A ladder of bounds on the lowest ¹Σ⁺ and ³Σ⁺ levels of two electrons on charges 5/4 and 1/2 at R = 2 bohr

Two electrons move in the continuum around fixed point charges: X(1) and X(2) are a distance R apart, where R = 2. In atomic units Ĥ = h₁ + h₂ + 1/r₁₂, with h = −∇²/2 − (5/4)/r_X(1) − (1/2)/r_X(2). Energies omit the Coulomb energy among the centres, (5/8)/2 = 0.3125. The point group is C∞v, of whose rotations about the z axis only multiples of 45° are used to sort the states. In each of the sectors ¹Σ⁺ (totally symmetric) and ³Σ⁺, the levels are E₀ ≤ E₁ ≤ …, with each multiplet counted once. Enclose E₀.

Bounds are rounded outwards (lower ones and ρ down, upper ones up). Percentage gaps come from the printed numbers.

The simplest bound unites the centres. With the hydrogen-like g_A = −∇²/2 − 1.75/r_A, h = (5/7)g_X(1) + (2/7)g_X(2), so dropping the repulsion and filling each g's shells gives at least −3.0625 for singlets (1s²) and −1.9140625 for triplets (1s 2s). The states of h below −0.078 are counted by the eigenvalues above 1 of its Birman–Schwinger kernel. Expanding that in 1300 Sturmians, with a bound on the rest, shows that eigenvalue number 31 is at most 0.909, so there are only 30: 10×σ + 6×π + 3×δ + φ. Gaussian orbitals |i⟩ approximate those, and 5×σ + 3×π + δ more allow for correlation. Bounds on their residuals prove h ≥ Σ eᵢ|i⟩⟨i| − 0.078(1 − P), where P projects on all 43. These are the main ones used below, with their radius about the centre of charge, their mean inverse distance from each kind of centre (which shows where they sit) and their e:

orbital | √⟨r²⟩ | ⟨1/r_X(1)⟩ | ⟨1/r_X(2)⟩ | e
1σ | 1.42 | 1.24 | 0.55 | −1.0386
2σ | 2.80 | 0.48 | 0.66 | −0.4513
3σ | 4.53 | 0.35 | 0.25 | −0.3081
4σ | 7.1 | 0.20 | 0.24 | −0.1857
5σ | 6.2 | 0.21 | 0.21 | −0.1765
6σ | 9.5 | 0.17 | 0.13 | −0.1466

¹Σ⁺ has 15·16/2 (σ⊗σ) + 9·10/2 (π⊗π) + 4·5/2 (δ⊗δ) + 1·2/2 (φ⊗φ) = 176 configurations. ³Σ⁺ has 15·14/2 (σ⊗σ) + 9·8/2 (π⊗π) + 4·3/2 (δ⊗δ) = 147 configurations. Without repulsion a configuration has its bare energy, the sum of its e. A state with an electron outside P is only known to lie above −1.0386 − 0.078 = −1.1166, a ceiling on every bound from these orbitals. Bazley's projection restores part of the repulsion: by Cauchy–Schwarz, 1/r₁₂ is at least the operator that is (Q r₁₂ Q)⁻¹ on a set Q of configurations and 0 elsewhere, so that replacement lowers every level.

Alone in Q, a configuration is lifted by 1/⟨r₁₂⟩, which is less than its true ⟨1/r₁₂⟩, while the others stay at their bare energies. The lowest few are:

sector | configuration | bare | ⟨r₁₂⟩ | bare + 1/⟨r₁₂⟩ | ⟨1/r₁₂⟩
¹Σ⁺ | (1σ)² | −1.0386 − 1.0386 = −2.0772 | 1.731 | −1.50 | 0.783
¹Σ⁺ | 1σ 2σ | −1.0386 − 0.4513 = −1.4899 | 2.778 | −1.13 | 0.499
¹Σ⁺ | 1σ 3σ | −1.0386 − 0.3081 = −1.3467 | 4.236 | −1.11 | 0.331
¹Σ⁺ | 1σ 4σ | −1.0386 − 0.1857 = −1.2243 | 6.852 | −1.08 | 0.201
¹Σ⁺ | 1σ 5σ | −1.0386 − 0.1765 = −1.2151 | 5.907 | −1.05 | 0.209
³Σ⁺ | 1σ 2σ | −1.0386 − 0.4513 = −1.4899 | 3.201 | −1.18 | 0.367
³Σ⁺ | 1σ 3σ | −1.0386 − 0.3081 = −1.3467 | 4.330 | −1.12 | 0.272
³Σ⁺ | 1σ 4σ | −1.0386 − 0.1857 = −1.2243 | 6.885 | −1.08 | 0.180
³Σ⁺ | 1σ 5σ | −1.0386 − 0.1765 = −1.2151 | 5.921 | −1.05 | 0.203
³Σ⁺ | 1σ 6σ | −1.0386 − 0.1466 = −1.1852 | 8.865 | −1.07 | 0.143

With Q made of all configurations of the lowest orbitals (13 s in all), each sector's first two levels are bounded as follows:

orbitals | size of Q in ¹Σ⁺ | E₀ ≥ | E₁ ≥ | size of Q in ³Σ⁺ | E₀ ≥ | E₁ ≥
1 | 1 | −1.4995 | −1.4899 | 0 | −1.4899 | −1.3467
2 | 3 | −1.4963 | −1.3467 | 1 | −1.3467 | −1.2243
4 | 4 | −1.4940 | −1.3467 | 1 | −1.3467 | −1.2243
5 | 7 | −1.4882 | −1.2243 | 3 | −1.2243 | −1.2151
7 | 16 | −1.4872 | −1.1852 | 10 | −1.1852 | −1.1797
13 | 22 | −1.4863 | −1.1852 | 13 | −1.1852 | −1.1793
17 | 52 | −1.4844 | −1.1356 | 39 | −1.1787 | −1.1242
30 | 83 | −1.4834 | −1.1354 | 63 | −1.1784 | −1.1210
36 | 121 | −1.4752 | −1.1334 | 97 | −1.1752 | −1.1199
43 | 176 | −1.4455 | −1.1280 | 147 | −1.1701 | −1.1182

For a normalized ψ of K symmetrized correlated Gaussians, λ = ⟨Ĥ⟩ is an upper bound and r = (Ĥ − λ)ψ is the residual. If λ < ρ ≤ E₁, then (Ĥ − E₀)(Ĥ − ρ) ≥ 0, which gives Temple's E₀ ≥ λ − ‖r‖²/(ρ − λ). Even with half its kinetic energy, h is certified to stay above −1.85. So with T the electrons' kinetic energy and any s > 0, Ĥ + c ≥ (T + s)/2 for c = 3.7 + s/2. Dividing the product by Ĥ + c discounts the residual's short wavelengths, and gives the weighted bound E₀ ≥ λ − μ(ρ + c)/(ρ − λ) for a certified μ ≥ 2⟨r|(T + s)⁻¹|r⟩. Both norms are rounded up far enough to cover the rounding of λ.

¹Σ⁺ has ρ = −1.128, s = 1 and c = 4.2:

K | λ | ‖r‖² | μ | Temple's bound | weighted bound | seconds
4 | −1.409 | 0.679 | 0.0411 | −3.83 | −1.859 | 0.07
8 | −1.423 | 0.421 | 0.0120 | −2.86 | −1.548 | 0.2
16 | −1.4281 | 0.219 | 0.00208 | −2.158 | −1.4494 | 0.3
32 | −1.42895 | 0.106 | 0.000265 | −1.782 | −1.43166 | 0.7
64 | −1.429058 | 0.0314 | 2.56×10⁻⁵ | −1.534 | −1.429320 | 1.9
128 | −1.4290667 | 0.0167 | 1.68×10⁻⁶ | −1.4846 | −1.4290839 | 6.3
256 | −1.42906729 | 0.00870 | 2.00×10⁻⁷ | −1.4580 | −1.42906934 | 22

In the last row ρ − λ = 0.30106729, so the weighted bound subtracts 2.00×10⁻⁷·3.072/0.30106729 ≤ 0.00000205.

³Σ⁺ has ρ = −1.119, s = 1 and c = 4.2:

K | λ | ‖r‖² | μ | Temple's bound | weighted bound | seconds
4 | −1.141 | 0.531 | 0.0277 | −25.3 | −5.021 | 0.07
8 | −1.158 | 0.481 | 0.0176 | −13.5 | −2.549 | 0.1
16 | −1.1662 | 0.290 | 0.00493 | −7.32 | −1.4881 | 0.3
32 | −1.1683 | 0.122 | 0.000731 | −3.65 | −1.2140 | 0.6
64 | −1.16866 | 0.0578 | 7.73×10⁻⁵ | −2.34 | −1.17346 | 1.9
128 | −1.168697 | 0.0213 | 7.20×10⁻⁶ | −1.598 | −1.169144 | 6.0
256 | −1.1687000 | 0.00965 | 9.02×10⁻⁷ | −1.363 | −1.1687560 | 21

In the last row ρ − λ = 0.0497000, so the weighted bound subtracts 9.02×10⁻⁷·3.081/0.0497000 ≤ 0.0000560.

Here are the lower bounds together. In brackets is each one's gap to the best upper bound, relative to the ionization energy (the ion's ground energy, from a separate trial function, less this level's upper bound: −1.039 + 1.429 = 0.390 for ¹Σ⁺, −1.039 + 1.168 = 0.129 for ³Σ⁺).

method | ¹Σ⁺ | ³Σ⁺
united centres | −3.063 (419%) | −1.915 (579%)
bare | −2.0772 (166%) | −1.4899 (249%)
Bazley, one configuration | −1.4995 (18%) | −1.3467 (138%)
Bazley, 43 orbitals | −1.4455 (4.2%) | −1.1701 (1.1%)
Temple | −1.4580 (7.4%) | −1.363 (151%)
weighted | −1.42906934 (0.00053%) | −1.1687560 (0.043%)
E₀ ∈ | [−1.42906934, −1.42906729] | [−1.1687560, −1.1687000]

³Σ⁺ − ¹Σ⁺ is in [0.26031129, 0.26036934], and the first row whose bound on ³Σ⁺ proves that order is "Bazley, one configuration". Adding 0.3125 for the centres puts ³Σ⁺ above −0.857, at least 0.049 above separated centres with one 1s electron on a charge 5/4 and one 1s electron on a charge 1/2 (−25/32 − 1/8 = −0.90625). The lowest triplet is ³Σ⁺, as the same methods give at least −1.1166 in every other sector. The last trial functions have these means, which are not bounds (Σ runs over the electrons, and equivalent centres are averaged):

state | kinetic energy | r₁₂ | 1/r₁₂ | Σ1/r_X(1) | Σ1/r_X(2)
¹Σ⁺ | 1.036 | 2.47 | 0.525 | 1.952 | 1.099
³Σ⁺ | 0.999 | 4.56 | 0.264 | 1.556 | 0.975